Cutting a benzenoid C₂₄H₁₄ hydrocarbon of six rings into fragments: lower bounds in the extended Hubbard model

The molecule is C₂₄H₁₄, with the SMILES c1ccc2c(c1)c1cccc3c4ccccc4c4cccc2c4c13. Its 24 carbons, numbered in that order, have one π orbital each, and the 29 bonds are 1–2–3–4–5–6, 7–8–…–24, 1–6, 4–22, 5–7, 7–24, 11–24, 12–17 and 18–23. The Hamiltonian is H = −t Σ hᵢⱼ + U Σ nᵢ↑nᵢ↓ + V Σ (nᵢ − 1)(nⱼ − 1), where hᵢⱼ = Σσ (c†ᵢσ cⱼσ + h.c.) hops along a bond. Here t = 1, U = 8 and V = 1.5 on the bonds, so energies are in units of t.

We bound E₀, the lowest energy of this finite lattice model with 24 π electrons, using interacting pieces of at most six atoms.

Bounds are rounded outwards (lower ones down, upper ones up). Gaps and percentages come from the printed numbers.

From above, the best determinant found, which breaks spin symmetry with |n↑ − n↓| up to 0.91, gives −8.564 and a matrix-product state of bond dimension 300 gives E₀ ≤ −10.772, with a hopping energy of −20.0. For a lower bound, put xᵢ = nᵢ − 1 and qᵢ = xᵢ²/2. Since Σxᵢ = 0, the on-site terms equal 8Σqᵢ. If H is cut into pieces, E₀ is at least the sum of their lowest eigenvalues, each taken over all electron numbers N and spins S (Anderson's bound).

Start with the stars (an atom and its neighbours). Each term is shared equally among those of the 24 pieces that contain it. Like pieces share a row.

piece | how many | N, S | energy ≥
−(1/2)(h₁₂ + h₂₃) + (8/3)(q₁ + q₂ + q₃) + (3/4)(x₁x₂ + x₂x₃) | 6 | 3, 1/2 | −0.62710
−(1/2)(h₁₆ + h₅₆) + (8/3)(q₁ + q₆) + 2q₅ + (3/4)(x₁x₆ + x₅x₆) | 8 | 3, 1/2 | −0.67043
−(1/2)(h₃₄ + h₄₅ + h₄,₂₂) + (8/3)q₃ + 2(q₄ + q₅ + q₂₂) + (3/4)(x₃x₄ + x₄x₅ + x₄x₂₂) | 8 | 4, 1 | −0.98864
−(1/2)(h₇,₂₄ + h₁₁,₂₄ + h₂₃,₂₄) + 2(q₇ + q₁₁ + q₂₃ + q₂₄) + (3/4)(x₇x₂₄ + x₁₁x₂₄ + x₂₃x₂₄) | 2 | 4, 1 | −1.02726

So E₀ ≥ −6×0.62710 − 8×0.67043 − 8×0.98864 − 2×1.02726 = −19.08968. The pieces' ground states disagree: ⟨h₃₄⟩ is 0.86 in {3, 4, 5, 22} but 1.22 in {2, 3, 4} (the symmetry-averaged trial state has 0.70), and ⟨q₂₃⟩ is 0.068 in {7, 11, 23, 24} but 0.166 in {18, 22, 23, 24} (the trial state has 0.067). Moving a little of a term to the piece where it contributes the higher energy raises the sum.

The next table tunes the shares, then adds a free-electron piece that spans the whole graph (its minimum is −Σ|one-electron levels|), and then lets overlapping pieces trade terms Sᵢ·Sⱼ, xᵢxⱼ and longer hops that cancel in the sum.

pieces | how many | atoms in each | equal | tuned | free piece | trades | gap/hopping energy | seconds
bonds | 29 | 2 | −37.86 | −37.42 | −27.92 | −27.92 | 86% | 1.7
stars | 24 | 3–4 | −19.09 | −14.18 | −14.18 | −14.09 | 17% | 3.6
connected triples | 44 | 3 | −21.84 | −17.71 | −17.70 | −17.65 | 34% | 4.5
hexagons | 6 | 6 | −15.91 | −15.37 | −15.37 | −15.36 | 23% | 11
connected sets of four | 80 | 4 | −21.15 | −13.57 | −13.57 | −13.28 | 13% | 39
bonds with all their neighbours | 29 | 4–6 | −17.97 | −12.90 | −12.90 | −12.56 | 8.9% | 59

For the bonds with all their neighbours, the three steps remove 70%, 0% and 5% of the equal shares' gap. The stars end above the hexagons, although the latter have up to six atoms.

Here is a whole certificate on the bonds with all their neighbours, with the shares from the column “tuned” rounded. Copies are images under the symmetries of H. A piece's slack is its mean in the symmetry-averaged trial state less its bound.

piece | copies | N, S | energy ≥ | slack
−0.35h₁₂ − 0.6h₂₃ − 0.25h₃₄ + 0.55q₁ + 4.55q₂ + 3.9q₃ − 0.15q₄ + 0.5x₁x₂ + 0.65x₂x₃ + 0.25x₃x₄ | 4 | 4, 0 | −0.570 | 0.069
−0.3h₁₂ − 0.2(h₁₆ + h₂₃) + 2.5(q₁ + q₂) + 0.15(q₃ + q₆) + 0.5x₁x₂ + 0.2(x₁x₆ + x₂x₃) | 2 | 4, 0 | −0.338 | 0.044
−0.2(h₁₆ + h₄₅ + h₅₇) − 0.5h₅₆ + 0.4q₁ + 0.15q₄ + 3.6q₅ + 3.65q₆ + 0.05q₇ + 0.65x₁x₆ + 0.45x₄x₅ + 0.4x₅x₆ + 0.5x₅x₇ | 4 | 5, 1/2 | −0.454 | 0.080
−0.15(h₃₄ + h₄,₂₂ + h₅₆ + h₅₇) − 0.4h₄₅ + 0.2(q₃ + q₆) + 2.55(q₄ + q₅) + 0.05(q₇ + q₂₂) + 0.5(x₃x₄ + x₅x₆) + 0.1x₄x₅ + 0.35(x₄x₂₂ + x₅x₇) | 2 | 6, 0 | −0.444 | 0.091
−0.1(h₃₄ + h₄₅ + h₂₁,₂₂ + h₂₂,₂₃) − 0.25h₄,₂₂ + 0.1q₃ + 1.65q₄ + 0.05(q₅ + q₂₃) + 0.2q₂₁ + 1.7q₂₂ + 0.35x₃x₄ + 0.25(x₄x₅ + x₂₁x₂₂) + 0.1x₄x₂₂ + 0.2x₂₂x₂₃ | 4 | 6, 0 | −0.280 | 0.064
−0.15(h₄,₂₂ + h₂₁,₂₂ + h₂₃,₂₄) − 0.1h₁₈,₂₃ − 0.4h₂₂,₂₃ + 0.05(q₄ + q₁₈ + q₂₄) + 0.3q₂₁ + 2.55q₂₂ + 2.35q₂₃ + 0.3x₄x₂₂ + 0.4x₁₈x₂₃ + 0.45x₂₁x₂₂ + 0.15x₂₂x₂₃ + 0.35x₂₃x₂₄ | 4 | 5, 1/2 or 7, 1/2 | −0.424 | 0.098
−0.25(h₄,₂₂ + h₂₂,₂₃) − 0.15h₂₀,₂₁ − 0.6h₂₁,₂₂ + 0.1(q₄ + q₂₃) + 0.3q₂₀ + 3.65q₂₁ + 3.6q₂₂ + 0.25(x₄x₂₂ + x₂₁x₂₂ + x₂₂x₂₃) + 1.05x₂₀x₂₁ | 4 | 5, 1/2 | −0.572 | 0.104
−0.15h₇₈ − 0.5h₈₉ − 0.35h₉,₁₀ − 0.1q₇ + 3.35q₈ + 3.7q₉ + 0.5q₁₀ + 0.55(x₇x₈ + x₈x₉) − 0.1x₉x₁₀ | 4 | 3, 1/2 or 5, 1/2 | −0.468 | 0.062
−0.15(h₇,₂₄ + h₁₁,₂₄ + h₁₈,₂₃ + h₂₂,₂₃) − 0.4h₂₃,₂₄ + 0.1(q₇ + q₁₁ + q₁₈ + q₂₂) + 2.9(q₂₃ + q₂₄) + 0.5(x₇x₂₄ + x₁₁x₂₄ + x₁₈x₂₃ + x₂₂x₂₃) + 0.1x₂₃x₂₄ | 1 | 6, 0 | −0.415 | 0.104

So E₀ ≥ −4×0.570 − 2×0.338 − 4×0.454 − 2×0.444 − 4×0.280 − 4×0.424 − 4×0.572 − 4×0.468 − 0.415 = −13.051. The slacks of all copies add up to 2.282, which is this certificate's gap up to rounding, and 18% of that lies in the piece on {4, 20, 21, 22, 23} and its images. The best entry in the table of all the cuts gives −12.56 ≤ E₀ ≤ −10.772.